An angle-dependent inverse-square term in two dimensions

(a) In polar coordinates in two dimensions, let K = −∇² − 1/r + V(θ)/r² with V = 1 + (1/5) cos θ (ħ²/2m = 1). Decide whether K is bounded below, and if so enclose its lowest energy E₀.
(b) As in (a), with V = 1 + cos θ.
(c) As in (a), with V = 2 + 2 cos θ.

Bounds are rounded outwards (lower ones down, upper ones up). Gaps and percentages come from the rounded numbers as printed.

(a) Let Λ be the lowest level of the angular operator H = −d²/dθ² + V. The radial problem has Λ/r², so by Hardy's inequality K is bounded below if Λ > 0, and not if Λ < 0. The ground state of H has no node, so work among states even in θ. With c = cos θ ∈ [−1, 1], V = c/5 + 1.

For real W(θ), integrating ‖ψ′ + Wψ‖² by parts gives H = A†A + U, with A = d/dθ + W and U = V + W′ − W². As A†A ≥ 0, Λ ≥ inf U, and a number lies under U if the difference can be written with no negative term. With W = a sin θ, U = a²c² + (a + 1/5)c + 1 − a², and inf U is largest near a = −0.179. For W = −(1/6) sin θ,
  W′ = −c/6 and W² = 1/36 − c²/36
  U = c²/36 + c/30 + 35/36
  U − 433/450 = c²/36 + c/30 + 1/100 = (1/36)(c + 3/5)² ≥ 0
so Λ ≥ 433/450 > 0.96222.

Take ψ = 1 − c/6, so that ψ′ = (1/6) sin θ. Averaging over the normalized measure, ⟨cⁿ⁺²⟩/⟨cⁿ⟩ = (n + 1)/(n + 2) and odd moments vanish, so ⟨c²⟩ = 1/2. Then
  norm = ⟨c²/36 − c/3 + 1⟩ = 1/72 + 1 = 73/72
  kinetic = ⟨−c²/36 + 1/36⟩ = −1/72 + 1/36 = 1/72
  potential = ⟨c³/180 − 7c²/180 − 2c/15 + 1⟩ = −7/360 + 1 = 353/360
and Λ ≤ (1/72 + 353/360)/(73/72) = 358/365 < 0.98083.

So K is bounded below. Its Friedrichs extension has E₀ = −1/(1 + 2√Λ)², which increases with Λ: E₀ ≥ −1/(1 + 2√(433/450))² > −0.11400 and E₀ ≤ −1/(1 + 2√(358/365))² < −0.11255.

So −0.11400 ≤ E₀ ≤ −0.11255, a gap of 1.3% of the binding energy. Numerically (uncertified) E₀ ≈ −0.112589. On the same scale the lower bound misses it by 1.3%, and the upper by 0.035%.

(b) With c = cos θ ∈ [−1, 1], V = c + 1.

With W = (bc + a) sin θ, U = b²c⁴ + 2abc³ + (a² − b² + 2b)c² + (−2ab + a + 1)c − a² − b + 1, and inf U is largest near a = −0.731 and b = −0.136. For W = (−17c/120 − 11/15) sin θ,
  W′ = −17c²/60 − 11c/15 + 17/120 and W² = −289c⁴/14400 − 187c³/900 − 497c²/960 + 187c/900 + 121/225
  U = 289c⁴/14400 + 187c³/900 + 15c²/64 + 53c/900 + 1087/1800
  U − 71/120 = (c + 1)[(49/1100)(c + 11/21)² + c²(289c/14400 + 7559/52800)] ≥ 0
so Λ ≥ 71/120 > 0.59166.

Take ψ = 1 − 4c/5 + c²/5, so that ψ′ = (4/5 − 2c/5) sin θ. Averaging over the normalized measure, ⟨cⁿ⁺²⟩/⟨cⁿ⟩ = (n + 1)/(n + 2) and odd moments vanish, so ⟨c²⟩ = 1/2 and ⟨c⁴⟩ = 3/8. Then
  norm = ⟨c⁴/25 − 8c³/25 + 26c²/25 − 8c/5 + 1⟩ = 3/200 + 13/25 + 1 = 307/200
  kinetic = ⟨−4c⁴/25 + 16c³/25 − 12c²/25 − 16c/25 + 16/25⟩ = −3/50 − 6/25 + 16/25 = 17/50
  potential = ⟨c⁵/25 − 7c⁴/25 + 18c³/25 − 14c²/25 − 3c/5 + 1⟩ = −21/200 − 7/25 + 1 = 123/200
and Λ ≤ (17/50 + 123/200)/(307/200) = 191/307 < 0.62215.

So K is bounded below. Its Friedrichs extension has E₀ = −1/(1 + 2√Λ)², which increases with Λ: E₀ ≥ −1/(1 + 2√(71/120))² > −0.15520 and E₀ ≤ −1/(1 + 2√(191/307))² < −0.15051.

So −0.15520 ≤ E₀ ≤ −0.15051, a gap of 3.1% of the binding energy. Numerically (uncertified) E₀ ≈ −0.150614. On the same scale the lower bound misses it by 3.0%, and the upper by 0.069%.

(c) With c = cos θ ∈ [−1, 1], V = 2c + 2.

With W = (bc + a) sin θ, U = b²c⁴ + 2abc³ + (a² − b² + 2b)c² + (−2ab + a + 2)c − a² − b + 2, and inf U is largest near a = −1.12 and b = −0.221. For W = (−c/5 − 11/10) sin θ,
  W′ = −2c²/5 − 11c/10 + 1/5 and W² = −c⁴/25 − 11c³/25 − 117c²/100 + 11c/25 + 121/100
  U = c⁴/25 + 11c³/25 + 77c²/100 + 23c/50 + 99/100
  U − 9/10 = (c + 1)(c + 1/2)²(c/25 + 9/25) ≥ 0
so Λ ≥ 9/10 = 0.9.

Take ψ = 1 − 7c/5 + 3c²/5, so that ψ′ = (7/5 − 6c/5) sin θ. Averaging over the normalized measure, ⟨cⁿ⁺²⟩/⟨cⁿ⟩ = (n + 1)/(n + 2) and odd moments vanish, so ⟨c²⟩ = 1/2 and ⟨c⁴⟩ = 3/8. Then
  norm = ⟨9c⁴/25 − 42c³/25 + 79c²/25 − 14c/5 + 1⟩ = 27/200 + 79/50 + 1 = 543/200
  kinetic = ⟨−36c⁴/25 + 84c³/25 − 13c²/25 − 84c/25 + 49/25⟩ = −27/50 − 13/50 + 49/25 = 29/25
  potential = ⟨18c⁵/25 − 66c⁴/25 + 74c³/25 + 18c²/25 − 18c/5 + 2⟩ = −99/100 + 9/25 + 2 = 137/100
and Λ ≤ (29/25 + 137/100)/(543/200) = 506/543 < 0.93187.

So K is bounded below. Its Friedrichs extension has E₀ = −1/(1 + 2√Λ)², which increases with Λ: E₀ ≥ −1/(1 + 2√(9/10))² = −1/(1 + 3√10/5)² > −0.11913 and E₀ ≤ −1/(1 + 2√(506/543))² < −0.11643.

So −0.11913 ≤ E₀ ≤ −0.11643, a gap of 2.3% of the binding energy. Numerically (uncertified) E₀ ≈ −0.116595. On the same scale the lower bound misses it by 2.2%, and the upper by 0.14%.